The vorticity at which a superconducting disc nucleates in a non-uniform field

The linearized Ginzburg–Landau operator H = (−i∇ − A)² + 4r² acts on the continuum disc r < 1, with ∂ψ/∂r = 0 at r = 1. The field is B = 6 − 16r², so A_φ = 3r − 4r³. Which angular factor e^(imφ) has the lowest level E, and what is E?

Bounds are rounded outwards (lower ones down, upper ones up). Gaps come from the printed numbers.

The enclosed flux is Φ = 3r² − 4r⁴ quanta, and sector m has the potential (m − Φ)²/r² + 4r². Since −1 ≤ Φ ≤ 0.5625, any m < −1 or m > 1 has a higher potential everywhere than the nearer of those two, and can't be lowest. Put x = r² and write the radial function as r^|m| f(x). For f > 0 obeying the boundary conditions, a sector's lowest level lies within the range of Hf/f (Barta). When its numerator and denominator are expanded in x^j(1 − x)^(n − j), with n the larger degree, Hf/f is a weighted mean of the ratios of their coefficients. Numerical solutions suggest separating the sectors at 3.9.

m = 0: Hf = −4x f″ − 4f′ + (13x − 24x² + 16x³)f, with f′(1) = 0.
  f = 5 − 2x + x², f′ = −2 + 2x,
  Hf/f = (8 + 49x − 146x² + 141x³ − 56x⁴ + 16x⁵)/(5 − 2x + x²).
The ratios are 8/5 ≈ 1.60, 89/23 ≈ 3.87, 130/43 ≈ 3.02, 77/41 ≈ 1.88, 24/20 ≈ 1.20, 12/4 ≈ 3.00, all below 3.9.

m = −1: Hf = −4x f″ − 8f′ + (6 + 5x − 24x² + 16x³)f, with f′(1) = −½f(1).
  f = 3 − x, f′ = −1,
  Hf/f = (26 + 9x − 77x² + 72x³ − 16x⁴)/(3 − x).
The ratios are 26/3 ≈ 8.67, 113/11 ≈ 10.27, 106/15 ≈ 7.07, 49/9 ≈ 5.44, 14/2 ≈ 7.00, all above 3.9.

m = 1: Hf = −4x f″ − 8f′ − (6 − 21x + 24x² − 16x³)f, with f′(1) = −½f(1).
  f = 10 − 13x + 12x² − 7x³ + 2x⁴, f′ = −13 + 24x − 21x² + 8x³,
  Hf/f = (44 − 249x² + 606x³ − 655x⁴ + 402x⁵ − 160x⁶ + 32x⁷)/(10 − 13x + 12x² − 7x³ + 2x⁴).
The ratios are 44/10 ≈ 4.40, 308/57 ≈ 5.40, 675/144 ≈ 4.69, 901/208 ≈ 4.33, 819/184 ≈ 4.45, 507/99 ≈ 5.12, 166/30 ≈ 5.53, 20/4 ≈ 5.00, all above 3.9.

So the ground state has m = 0. Polynomials fitted to flatten Hf/f about the numerical energies, checked exactly, for it and for m = 1, which lies about 2.44 higher:
degree | E ≥ | E ≤ | m = 1 level ≥ | ≤ | E's gap/splitting | seconds
3 | 1.8 | 3.0 | 3.7 | 5.7 | 0.49 | 0.01
4 | 2.387 | 2.476 | 4.66 | 5.07 | 0.036 | 0.009
6 | 2.4338 | 2.4385 | 4.872 | 4.886 | 0.0019 | 0.01
8 | 2.436160 | 2.436249 | 4.87890 | 4.87925 | 3.6e-5 | 0.02
11 | 2.43620498 | 2.43620535 | 4.87907607 | 4.87907685 | 1.5e-7 | 0.04

The candidate sectors' lowest levels are about 7.325 (m = −1), 2.436 (m = 0) and 4.879 (m = 1).

The lowest sector as B is scaled:
factor | m | lower | upper
0.3 | 0 | 1.9613 | 1.9614
0.55 | 0 | 2.0726 | 2.0727
0.85 | 0 | 2.2918 | 2.2919
1 | 0 | 2.4362 | 2.4363
1.1 | 0 | 2.5451 | 2.5452